Lowest level of a polyomino of 16 squares with repulsive, free and hard walls

· · A B C ·
D E F G H I
J K L M N ·
O · · P · ·

In the union of these 16 unit squares, a particle has the energy ∫|∇ψ|² + ∮αψ², so that ∂ψ/∂n + αψ = 0 on the boundary. Here α = ∞ (hard, ψ = 0) along the bottom of O, the bottom of N and the bottom of I; α = 0 (free, or Neumann) along the bottom of KL, the right of P and the bottom of P; and α = 1 on every other wall. Bound the lowest eigenvalue λ, in the continuum. Also bound s = ∫ψ² over the walls with α = 1, for the normalized ground state.

Bounds are rounded outwards (lower ones down, upper ones up). Gaps and the bounds on s come from the printed numbers.

Along a straight run of squares, the energy per unit probability is at least the lowest level of an interval with the same length and end coefficients.

direction | runs | length | α at the ends | level ≥
along x | ABC | 3 | 1, 1 | 0.434
along x | DEFGHI | 6 | 1, 1 | 0.157
along x | JKLMN | 5 | 1, 1 | 0.208
along x | O | 1 | 1, 1 | 1.707
along x | P | 1 | 0, 1 | 0.740
along y | AFL | 3 | 0, 1 | 0.157
along y | BGMP | 4 | 0, 1 | 0.099
along y | CHN, DJO | 3 | 1, ∞ | 0.670
along y | EK | 2 | 0, 1 | 0.289
along y | I | 1 | 1, ∞ | 4.115

No square's two runs are cheaper than G's, so slicing gives λ ≥ 0.256.

From above, try a piecewise bilinear ψ with these corner values:

 ·  ·  5  7  6  3  ·
 4  8 11 14 10  4  0
 7 14 17 15  9  0  0
 5 10 19 11  0  0  ·
 0  0  ·  2  7  ·  ·

Summed over A to P, ∫|∇ψ|² = (292 + 228 + 168 + 312 + 270 + 100 + 154 + 384 + 64 + 274 + 258 + 192 + 712 + 324 + 400 + 316)/6 = 2224/3 and ∫ψ² = (3226 + 3192 + 1272 + 2604 + 5760 + 7354 + 5260 + 1380 + 64 + 3052 + 8220 + 8736 + 3106 + 324 + 700 + 994)/36 = 13811/9. The integral of ψ² is 1412/3 where α = 1. So λ ≤ 10908/13811 ≤ 0.7899.

Hersch's method gives each shared edge its own number p, and adds p∫ψ² over that edge to the energy on one side and −p∫ψ² on the other, which changes nothing in total. Each square then separates into intervals with these Robin coefficients at their ends (α at walls), and λ is at least the lowest square's level. The table gives each interval's two coefficients and its ground state, with rounded constants and coordinates measured within the square, and adds up the exact levels, each rounded down.

square | x ends: ground state | y ends: ground state | level ≥
A | (1, 0): cos(0.860(1−x)) | (−0.58, 1): sinh(0.375(1−y) + 0.39) | 0.740 − 0.141 = 0.599
B | (0, 0.42): cos(0.606x) | (−0.36, 1): sin(0.480(1−y) + 0.45) | 0.367 + 0.230 = 0.597
C | (−0.42, 1): sin(0.366(1−x) + 0.35) | (−0.2, 1): cos(0.686y + 0.28) | 0.133 + 0.470 = 0.603
D | (1, −0.47): sin(0.226x + 0.22) | (−0.15, 1): cos(0.735y + 0.20) | 0.050 + 0.540 = 0.590
E | (0.47, −0.24): cos(0.330x − 0.96) | (−0.19, 1): cos(0.696y + 0.27) | 0.108 + 0.484 = 0.592
F | (0.24, 0.13): cos(0.597x − 0.38) | (−0.2, 0.58): cos(0.484y + 0.39) | 0.356 + 0.233 = 0.589
G | (−0.13, 0.51): cos(0.527x + 0.24) | (0, 0.36): cos(0.566y) | 0.277 + 0.320 = 0.597
H | (−0.51, 1.85): sin(0.522(1−x) + 0.28) | (0.13, 0.2): cos(0.566y − 0.23) | 0.272 + 0.320 = 0.592
I | (−1.85, 1): cosh(1.88(1−x) + 0.59) | (∞, 1): sin(2.03y) | −3.522 + 4.115 = 0.593
J | (1, −0.77): sinh(0.709x + 0.89) | (1.34, 0.15): cos(1.05y − 0.91) | −0.503 + 1.099 = 0.596
K | (0.77, −0.15): cos(0.645x − 0.87) | (0, 0.19): cos(0.423y) | 0.416 + 0.178 = 0.594
L | (0.15, 0.28): cos(0.641x − 0.23) | (0, 0.2): cos(0.433y) | 0.411 + 0.187 = 0.598
M | (−0.28, 1.24): sin(0.679(1−x) + 0.50) | (0.14, 0): cos(0.366(1−y)) | 0.460 + 0.133 = 0.593
N | (−1.24, 1): cosh(1.26(1−x) + 1.1) | (∞, −0.13): sin(1.48y) | −1.596 + 2.200 = 0.604
O | (1, 1): cos(1.31x − 0.65) | (∞, −1.34): sinh(1.05y) | 1.707 − 1.093 = 0.614
P | (1, 0): cos(0.860(1−x)) | (0, −0.14): cosh(0.383y) | 0.740 − 0.147 = 0.593

Hence λ ≥ 0.589, set by F. Subdividing tightens this. Each row below uses the optimal p on its grid for the lower bound, and Rayleigh–Ritz with piecewise biquadratic functions for the upper one. Graded parts grow as 1:3:5:… from both ends.

parts per side | numbers p | functions | lower | upper | gap/upper | time
1 | 21 | 78 | 0.595 | 0.703 | 15% | 8 ms
2 equal | 106 | 286 | 0.624 | 0.689 | 9.4% | 20 ms
4 graded | 468 | 1086 | 0.649 | 0.677 | 4.1% | 40 ms
8 graded | 1960 | 4222 | 0.661 | 0.673 | 1.8% | 0.2 s
16 graded | 8016 | 16638 | 0.6661 | 0.6706 | 0.67% | 1.0 s

If α = 1 is changed to β, the old ground state shows that the new level is at most 0.6706 + (β − 1)s.

β | lower | upper | hence
0.5 | 0.5018 | 0.5075 | s ≤ 0.338
0.9 | 0.6387 | 0.6451 | s ≤ 0.319
1.1 | 0.6880 | 0.6946 | s ≥ 0.174
1.5 | 0.7633 | 0.7702 | s ≥ 0.185

The best biquadratic trial state has s = 0.247, with 27.2% along the top of DE, 22.4% along the top of ABC, 15.4% along the left of DJO, 14.2% along the left of P and 20.8% along the other six.